The mixture A₃B₂C in a three-dimensional trap, with Gaussian forces

Three bosons A of mass 6, two bosons B of mass 1 and one particle C of mass 1 move in ℝ³, each with p²/2m + ½mx² (ħ = ω = 1). A pair at distance r has V = exp(−r²/2.25) for AA, V = 2 exp(−r²/2.25) for AB, V = −4 exp(−r²/2.25) for AC, V = −exp(−r²/2.25) for BB and V = exp(−r²/2.25) for BC. E is the ground-state energy.

Bounds, including those on the pairs' levels, are rounded outwards (lower ones down, upper ones up). The gap and percentages come from the printed numbers.

The total mass is 18 + 2 + 1 = 21. Post's identity makes H − 3/2 a sum of pair terms ½wp² + ½kr² + V, with k = mm′/21 and w = (m + m′)²/(21mm′). Bazley's projection certifies their levels.
pair | number | k | w | √(wk) | first order | level ≥
AA | 3 | 12/7 | 4/21 | 0.5714 | 0.8571 + 0.8128 | 1.6531
AB | 6 | 2/7 | 7/18 | 0.3333 | 0.5000 + 1.0688 | 1.2114
AC | 3 | 2/7 | 7/18 | 0.3333 | 0.5000 − 2.1376 | −2.3187
BB | 1 | 1/21 | 4/21 | 0.09524 | 0.1429 − 0.3852 | −0.4438
BC | 2 | 1/21 | 4/21 | 0.09524 | 0.1429 + 0.3852 | 0.3196
So E ≥ 1.5 + 3 × 1.6531 + 6 × 1.2114 − 3 × 2.3187 − 0.4438 + 2 × 0.3196 = 6.9670.

The internal kinetic energy of A₃ and B₂ can be reshared, since any normalized mix of pᵢ − P/N, pⱼ − P′/N′ and two species' relative momentum is conjugate to r, with P and P′ their total momenta. A share s from N bosons of total mass M gives like pairs w = 4s/M, and n unlike pairs √w = Σ√(s(N − 1)²/Mn) + √((M + M′)²/21MM′n). A gives 0.55 (was 6/7) to AA, 0.033 (was 2/21) to AB and 0.417 (was 1/21) to AC; B gives 0.422 (was 6/7) to AB, 0.542 (was 2/21) to BB and 0.036 (was 1/21) to BC (0.71 s to optimize).
pair | w, rounded down | √(wk) | first order | level ≥
AA | 0.55 × 2/9 ≥ 0.12222 | 0.4577 | 0.6866 + 0.8452 | 1.5161
AB | [√(0.033 × 1/27) + √(0.422 × 1/12) + √(50/567)]² ≥ 0.26982 | 0.27765 | 0.4165 + 1.1672 | 1.1623
AC | [√(0.417 × 2/27) + √(361/1134)]² ≥ 0.54755 | 0.3955 | 0.5933 − 1.9485 | −2.0389
BB | 0.542 × 2 ≥ 1.0840 | 0.2272 | 0.3408 − 0.1814 | 0.0749
BC | [√(0.036 × 1/4) + √(3/28)]² ≥ 0.17824 | 0.09213 | 0.1382 + 0.3943 | 0.3162
Now E ≥ 1.5 + 3 × 1.5161 + 6 × 1.1623 − 3 × 2.0389 + 0.0749 + 2 × 0.3162 = 7.6127.

From above take exp(−½Σar²), with a = 1.6 for AA, 0.093 for AB, 0.88 for AC, 0.16 for BB and −0.0055 for BC. A pair has ⟨r²⟩ = (3/2)R and ⟨exp(−r²/2.25)⟩ = (1 + R/2.25)^(−3/2), where R is its resistance in a network of conductances a. Modes within A have stiffness 3 × 1.6 + 2 × 0.093 + 1 × 0.88 = 5.866 and within B have stiffness 3 × 0.093 + 2 × 0.16 − 1 × 0.0055 = 0.5935. Energies are rounded up.
pair | R | (3/4)a(1/m + 1/m′) | (3/4)kR | ⟨V⟩ | all such pairs
AA | 2/5.866 ≈ 0.34095 | 0.4000 | 0.4384 | 0.8093 | 4.9431
AB | (2/3)/5.866 + (1/2)/0.5935 + 1/0.54695 ≈ 2.7844 | 0.0814 | 0.5967 | 0.5976 | 7.6542
AC | (2/3)/5.866 + 1/2.6288 ≈ 0.49405 | 0.7700 | 0.1059 | −2.9699 | −6.2820
BB | 2/0.5935 ≈ 3.370 | 0.2400 | 0.1204 | −0.2533 | 0.1071
BC | (1/2)/0.5935 + 1/0.44964 ≈ 3.0665 | −0.0082 | 0.1096 | 0.2754 | 0.7536
With the centre of mass, E ≤ 8.6760.

So 7.6127 ≤ E ≤ 8.6760. The gap 1.0633 is 6.8% of the trial state's Σ|⟨V⟩| = 15.7, and resharing closed 38% of Post's. Gaussians of the unrounded widths overshoot the reshared levels by totals of 0.0014 for AA, 0.6281 for AB, 0.0183 for AC, 0.0334 for BB and 0.2248 for BC, leaving 0.1573 for the trial state's extra kinetic energy and rounding. Attraction wins, as E is below the free 9.

Changing only AB gives:
V for AB | A's share to AB | Post | reshared | upper
−2 exp(−r²/2.25) | 0.308 | −5.072 | −4.539 | −3.546
exp(−r²/2.25) | 0.032 | 5.357 | 5.998 | 6.634
4 exp(−r²/2.25) | 0.047 | 8.652 | 9.247 | 11.681